Band minimum with Raman-type spin–orbit coupling, in a rectangular lattice with plane group p2mm

A spin-½ particle in the infinite plane has H = p² + 0.8 p₁σy + 0.1 σz + V, where p₁ and p₂ are the components of −i∇ along ∇x and across it (on the side of ∇y), and

V = 0.3 C₁ − 0.5 C₂
C₁ = cos x
C₂ = cos x cos y

The coordinates are the phases bᵢ·r of the cell's reciprocal basis, so ∇² = ∂x² + 0.5∂y², with energies in units of ħ²b₁²/2m. Reciprocal vectors G = (h, j) have integer entries, and |G|² = h² + 0.5j². Bound its least energy E₁ over all Bloch vectors.

Bounds are rounded outwards (lower ones down, upper ones up), and squared distances are rounded up. Percentages come from the printed numbers.

Term by term, V ≥ v = −(0.3×1 + 0.5×1) = −0.8. First bound E₀, the least energy of p² + V, whose eigenfunction is positive and so fully symmetric.

function | t = p² | mean square
f₁ = 1 | 0 | 1
f₂ = cos y | 0.5 | 1/2
f₃ = cos x | 1 | 1/2
f₄ = cos x cos y | 1.5 | 1/4
f₅ = cos 2x | 4 | 1/2
f₆ = cos 2x cos y | 4.5 | 1/4

C₁f₁ = f₃
C₂f₁ = f₄
Vf₁ = 0.3 f₃ − 0.5 f₄
C₁f₃ = (1/2) f₁ + (1/2) f₅
C₂f₃ = (1/2) f₂ + (1/2) f₆
Vf₃ = 0.15 f₁ − 0.25 f₂ + 0.15 f₅ − 0.25 f₆

Orthogonal to f₁ and f₃, p² + V ≥ t + v ≥ 0.5 − 0.8 = −0.3. So E = −0.353 is a lower bound if the Schur complement of p² + V − E on f₁ and f₃ is nonnegative. Each other function lowers that by at most the product of its couplings over t + v − E, which leaves [[a, b], [b, c]], with
a = 0.353 − 0.0625/1.053 ≥ 0.2936
c = 0.6765 − 0.03125/0.053 − 0.01125/3.553 − 0.015625/4.053 ≥ 0.0798
b = 0.15
As a > 0 and ac ≥ b², E₀ ≥ −0.353. From above, f₁ + u f₃ has energy (0.3 u + 0.5 u²)/(1 + 0.5 u²), and u = −0.29 gives E₀ ≤ −0.043. More functions give −0.0964 ≤ E₀ ≤ −0.0963.

Without V the least energy is min [p² − √(0.64 p² + 0.01)] = −0.175625, so E₁ ≥ −0.976. Multiplying the minimizing spinor plane wave by that eigenfunction gives E₁ ≤ E₀ − 0.175625 ≤ −0.271. Completing squares, H = (p₁ + 0.4σy)² + p₂² − 0.16 + 0.1σz + V. A gauge field, even a matrix one, can't bring the kinetic energy below that of the spinor's modulus, so this diamagnetic inequality gives E₁ ≥ E₀ − 0.16 − 0.1 ≥ −0.357. Or give a share s of p² to the spin terms and the rest to V, and add the two parts' least energies. These rows include the best of s = 0.1, 0.2, …, 0.9:

s | spin part ≥ | lattice part ≥ | E₁ ≥
0.4 | −0.407 | −0.173 | −0.580
0.6 | −0.277 | −0.256 | −0.533
0.8 | −0.213 | −0.395 | −0.608

V's symmetries, with the spin turned to match and time reversed for each reflection, leave 1/4 of the zone, a quadrilateral with corners Γ = (0, 0), Y = (0, 1/2), X = (1/2, 0) and S = (1/2, 1/2). Keep 130 spinor waves, and use H ≥ p² − 0.8 |p| − 0.9 on the rest, with |p| ≥ |G| − max |k|, in a Schur complement at energy 0.4, to get a lower matrix. Cut the domain into cells, and let μ be the lower matrix's least eigenvalue at k, which is at most the lowest band there. For any point c, μ − |k − c|² is concave in k, so its least value at the corners bounds the whole cell. With rounded entries, eight triangles give E₁ ≥ −0.311:

corners | μ there | c | squared distance to c | least difference
Γ, Y, (1/4, 1/4) | −0.253, −0.208, −0.262 | (0.13, 0.16) | 0.030, 0.075, 0.019 | −0.283
Γ, (1/4, 0), (1/4, 1/4) | −0.253, −0.284, −0.262 | (0.19, 0.04) | 0.037, 0.005, 0.026 | −0.290
(1/4, 0), (3/8, 0), (3/8, 1/8) | −0.284, −0.297, −0.291 | (0.36, 0.01) | 0.013, 0.001, 0.007 | −0.298
(1/4, 0), (3/8, 1/8), (1/4, 1/4) | −0.284, −0.291, −0.262 | (0.33, 0.08) | 0.010, 0.004, 0.021 | −0.295
(1/4, 1/4), Y, S | −0.262, −0.208, −0.245 | (0.29, 0.48) | 0.029, 0.085, 0.045 | −0.293
(1/4, 1/4), X, (1/2, 1/4) | −0.262, −0.300, −0.278 | (0.43, 0.07) | 0.049, 0.008, 0.022 | −0.311
(1/4, 1/4), (1/2, 1/4), S | −0.262, −0.278, −0.245 | (0.41, 0.25) | 0.026, 0.009, 0.040 | −0.288
(3/8, 0), X, (3/8, 1/8) | −0.297, −0.300, −0.291 | (0.45, 0.01) | 0.006, 0.003, 0.013 | −0.304

Ritz's value at X gives E₁ ≤ −0.299885. The slack is the distance to the best upper bound, as a share of E₀ − E₁ ≈ 0.204. Now bisect the worst cell repeatedly, each half keeping its parent's bound if that is better. Here the corner values and distances aren't rounded.

method | E₁ ≥ | slack | time
diamagnetic | −0.357 | 28% | –
sharing, s = 0.6 | −0.533 | 114% | –
two triangles | −0.351 | 25% | 32 ms
eight triangles | −0.3081 | 4.0% | 0.2 s
30 triangles | −0.299890 | 0.0025% | 0.8 s

So −0.299890 ≤ E₁ ≤ −0.299885. At Γ the band is at least −0.253, so the minimum isn't there. The spin terms gain between 1.15 and 1.16 times what they do without V. At other couplings:

spin–orbit terms times | E₀ − E₁ | without V | a near-best k
0.5 | [0.110, 0.111] | 0.100 | (0, 0)
1 | [0.203, 0.204] | 0.176 | (0.50, 0)
1.5 | [0.388, 0.389] | 0.367 | (0.50, 0)